Dicke model of 20 qubits

N = 20 qubits with Pauli matrices X, Y, Z couple to an untruncated mode through q = a + a† and y = ΣXᵢ/√N. In units of a's quantum,
H = a†a + 2ΣZᵢ + 0.4qy.
Enclose the ground energy E over all spin sectors, and ⟨q²⟩.

Bounds and percentage ranges are rounded outwards (lower ends down, upper ends up). Gaps and percentage errors come from the printed numbers.

With |A|² = A†A, a†a = |a − a†|²/4 + q²/4 − 1/2, so the commuting coordinates x = (q, y) have the potential xᵀKx/4, with K = [1, 0.8; 0.8, 0]. The qubits' splitting is Δ = 4. If their total spin were an oscillator (Holstein–Primakoff), the squared frequencies would be the eigenvalues of diag(1, 4)(K + diag(0, 4)), so z² − 17z + 13.44 = 0 and z ≈ 0.831, 16.2. The unrounded roots estimate E as (Σ√z − 5)/2 − 40 ≈ −40.033620. A product state with ⟨X⟩ = 0, and each mode in its best Gaussian state, gives E ≤ −40.000000. Ritz's method on 1701 permutation-symmetric states about it gives E ≤ −40.033579, a gain of C ≈ 0.0336.

From below, subtract |A|²/4 for one operator A on each mode and each qubit, as if the ground state were a Gaussian in x.
For a: A = (a − a†) + 0.946q + 0.162y. Its commutator leaves (0.946 − 1)/2 = −0.027.
For a qubit: A = −icY + 2.002(X − y/√20) + (0.324q + 1.994y)/√20. Its own X has the weight 2.002 + (1.994 − 2.002)/20 = 2.0016, so c = 4/2.0016 ≈ 1.9984013 makes the commutator supply 2Z. In the sum over the group, Σ(X − y/√N)² = N − y² and its cross terms cancel, so the group costs 20(c² + 2.002²)/4 ≤ 40.008059.
Let W's rows be the linear forms in x that end each A. What is left of K is
K + diag(0, 2.002²) − WᵀW = [0.000108, 0.000692; 0.000692, 0.005724].
That is positive semidefinite, with the nonzero pivots 1.1e-4, 0.0013, so E ≥ −0.027 − 40.008059 = −40.035059.

With more digits, and with parts of W left out:
restriction | lower bound | gap/C | time
no x in the mode's A (adiabatic) | −40.501 | 14 | 9 ms
W diagonal | −40.467 | 13 | 10 ms
no q in the qubits' A | −40.167 | 4.0 | 10 ms
no y in the mode's A | −40.0418 | 0.24 | 9 ms
no restriction | −40.033600 | 6.3e-4 | 9 ms
The oscillator estimate is too low by 0.059% to 0.13% of C.

Re-optimized squares give H + 0.002q² ≥ −40.031431 and H − 0.002q² ≥ −40.03578. Subtracting E ≤ −40.033579 and dividing shows 1.074 ≤ ⟨q²⟩ ≤ 1.1005 in the ground state, where a's vacuum has 1.

With one thing changed, and C taken afresh in each row:
change | product state's energy (⟨X⟩ = 0) | oscillator estimate | E | gap/C
mode–qubit couplings × 0.25 | −40.0000000 | −40.0020058 | [−40.0020061, −40.0020056] | 2.5e-4
× 0.5 | −40.0000000 | −40.0080947 | [−40.0080940, −40.0080925] | 1.9e-4
× 0.75 | −40.0000000 | −40.0184927 | [−40.0184871, −40.0184809] | 3.4e-4
× 1.5 | −40.00000 | −40.08132 | [−40.08119, −40.08103] | 0.0020
× 2 | −40.00000 | −40.16548 | [−40.16469, −40.16376] | 0.0057
each N × 4 | −160.0000000 | −160.0336200 | [−160.0336180, −160.0336097] | 2.5e-4
each N × 20 | −800.000000 | −800.033620 | [−800.033631, −800.033617] | 4.2e-4